Energy bounds for the spin-1 Heisenberg chain with bonds from the substitution A → AB, B → AAA

An infinite chain has spins Sₙ of length 1 (ħ = 1). A bond of type A adds Sₙ·Sₙ₊₁ to H, and one of type B adds 0.25 Sₙ·Sₙ₊₁. Each site adds (Sᶻₙ)². The letters are those of the infinite word that A → AB, B → AAA generates. Bound the ground-state energy per site, e.

Bounds are rounded outwards (lower ones down, upper ones up). Gaps come from the printed bounds.

The word begins ABAAAABABABABAAAABAAAABA. The letter counts transform by [[1, 3], [1, 0]], with leading eigenvalue (1 + √13)/2, so A and B have frequencies (5 − √13)/2 and (−3 + √13)/2. Counting longer words in the substituted ones gives theirs likewise. Share each term equally among the windows of three spins that hold it. H is the sum of the windows' operators, so e is at least the mean of their lowest levels.

bonds | frequency | operator | lowest level
AA | 4 − √13 | 0.5 S₁·S₂ + 0.5 S₂·S₃ + (1/3) (Sᶻ₁)² + (1/3) (Sᶻ₂)² + (1/3) (Sᶻ₃)² | −1.0631
AB | (−3 + √13)/2 | 0.5 S₁·S₂ + 0.125 S₂·S₃ + (1/3) (Sᶻ₁)² + (1/3) (Sᶻ₂)² + (1/3) (Sᶻ₃)² | −0.6603
BA | (−3 + √13)/2 | 0.125 S₁·S₂ + 0.5 S₂·S₃ + (1/3) (Sᶻ₁)² + (1/3) (Sᶻ₂)² + (1/3) (Sᶻ₃)² | −0.6603

So e ≥ −0.8192.

On four spins equal shares give −0.7691. Shares may depend on the word, if they still add up along the chain. These optimized and rounded ones do better:

bonds | frequency | operator | lowest level
AAA | (8 − 2√13)/3 | 0.3 S₁·S₂ + 0.4 S₂·S₃ + 0.3 S₃·S₄ + 0.5 (Sᶻ₂)² + 0.5 (Sᶻ₃)² | −0.9659
AAB | (4 − √13)/3 | 0.3 S₁·S₂ + 0.7 S₂·S₃ + 0.15 S₃·S₄ + 0.5 (Sᶻ₂)² + (Sᶻ₃)² | −0.9897
ABA | (−3 + √13)/2 | 0 | 0
BAA | (4 − √13)/3 | 0.1 S₁·S₂ + 0.7 S₂·S₃ + 0.3 S₃·S₄ + (Sᶻ₂)² + 0.5 (Sᶻ₃)² | −0.9422
BAB | (−17 + 5√13)/6 | 0.1 S₁·S₂ + S₂·S₃ + 0.15 S₃·S₄ + (Sᶻ₂)² + (Sᶻ₃)² | −1.0768

So e ≥ −0.6925.

From above, cut the chain into blocks in symmetrized ground states, so that cut bonds average to zero. For example, open blocks have ground energies −1.000 for A, −0.069 for B, −2.641 for AAA, −1.839 for AAB, −2.043 for ABA and −1.106 for BAB. Optimized cuts give e ≤ −0.437 for blocks of up to 2 spins, −0.543 for 4, −0.633 for 6, −0.634 for 8 and −0.637 for 10. With up to six, the main blocks are AAAA (66% of the spins) and ABABA (34%). After 8 substitutions A and B become blocks of 725 and 942 spins that tile the chain with the frequencies of A and B. On them, matrix-product states of bond dimension 16 have energies of at most −467.53 and −602.73, so the mean energy over the mean length gives e ≤ −0.643.

In the optimized lower bounds below, each window may pass to the next any operator on their common spins, which can beat the shares printed above. A gap is the distance to −0.643, as a fraction of that bound's depth below the infinite-temperature energy of 2/3.

spins | words | equal shares | gap | optimized | gap | time
3 | 3 | −0.8192 | 13% | −0.727 | 6.4% | 0.2 s
4 | 5 | −0.7691 | 9.6% | −0.688 | 3.4% | 1 s
5 | 7 | −0.740 | 7.4% | −0.665 | 1.7% | 9 s

Hence −0.665 ≤ e ≤ −0.643. The lower bound comes from the optimized windows of five spins in this table, by a separate certificate that is not printed.